Sums of squares for the XXZ chain with three-spin hopping

Each site n ∈ ℤ has a spin ½, with Pauli matrices Xₙ, Yₙ, Zₙ, and

H = Σₙ [XₙXₙ₊₁ + YₙYₙ₊₁ + XₙZₙ₊₁Xₙ₊₂ + YₙZₙ₊₁Yₙ₊₂ + 0.5 ZₙZₙ₊₁].

Bound the ground-state energy per site, e, by writing H as a constant plus squares.

Bounds are rounded outwards (lower ones down, upper ones up). Gaps come from the printed numbers.

Term by term, e ≥ −4.5. Anticommuting terms do better: (X₁Z₂X₃ + X₂X₃ + Y₃Y₄ + Y₃Z₄Y₅)² = 4, which leaves 0.5Z₁Z₂, so e ≥ −0.5 − 2 = −2.5.

A square A†A has a nonnegative mean, and a Pauli string's lies in [−1, 1]. Write ≃ for equality once summed over translates.
A = 4 + 2Y₁Y₂ + Z₂Z₃ + 2X₃X₄ + 2Y₁Z₂Y₃ + 2X₂Z₃X₄ has A†A = 33 + 16Y₁Y₂ + 8Z₂Z₃ + 16X₃X₄ + 16Y₁Z₂Y₃ + 16X₂Z₃X₄ ≃ 33 + 16X₁X₂ + 16Y₁Y₂ + 8Z₁Z₂ + 16X₁Z₂X₃ + 16Y₁Z₂Y₃.
The summand of H is then ≃ 0.0625 A†A − 2.0625, so e ≥ −2.0625.

Matrix-product states of bond dimension χ give e ≤ −1.730 (χ = 2), −1.771 (χ = 4), −1.778 (χ = 8) and −1.779 (χ = 16 to 32). The best product state found has −1.141, which puts the correlation energy at about 0.638. Gaps to −1.779 below are fractions of that.

A semidefinite program finds the best squares built from all strings, of limited length, in a window of sites, with leftover terms of H bounded by their size:

most factors | most sites spanned | window | strings | e ≥ | gap | time
1 | 1 | 4 | 13 | −4.5 | 426% | 0.01 s
1 | 1 | 12 | 37 | −4.5 | 426% | 0.02 s
2 | 2 | 4 | 40 | −2.062 | 44% | 0.02 s
2 | 2 | 10 | 112 | −2.037 | 40% | 0.08 s
2 | 3 | 6 | 100 | −1.980 | 32% | 0.07 s
3 | 3 | 4 | 112 | −2.058 | 44% | 0.05 s
3 | 3 | 6 | 208 | −1.938 | 25% | 0.4 s
2 | 3 | 10 | 184 | −1.932 | 24% | 0.4 s
3 | 3 | 8 | 304 | −1.871 | 14% | 4 s
3 | 4 | 6 | 397 | −1.938 | 25% | 3 s

So −1.871 ≤ e ≤ −1.779. The lower bound comes from the row (3, 3, 8), by a separate certificate that is not printed. The row (2, 3, 10) falls from −1.932 to −1.951 when the squares may not use ZₙZₙ₊₁ anywhere, −1.949 without YₙYₙ₊₁, −1.949 without XₙXₙ₊₁, −1.949 without YₙXₙ₊₁, −1.949 without XₙYₙ₊₁, −1.948 without Zₙ, −1.945 without Xₙ and −1.945 without Yₙ. Other strings, which it uses no more than these, were not tested.

uncertified mean | best row's optimum | trial state
XₙXₙ₊₁ | −0.588 | −0.580
YₙYₙ₊₁ | −0.588 | −0.578
XₙZₙ₊₁Xₙ₊₂ | −0.271 | −0.235
YₙZₙ₊₁Yₙ₊₂ | −0.271 | −0.232
ZₙZₙ₊₁ | −0.308 | −0.308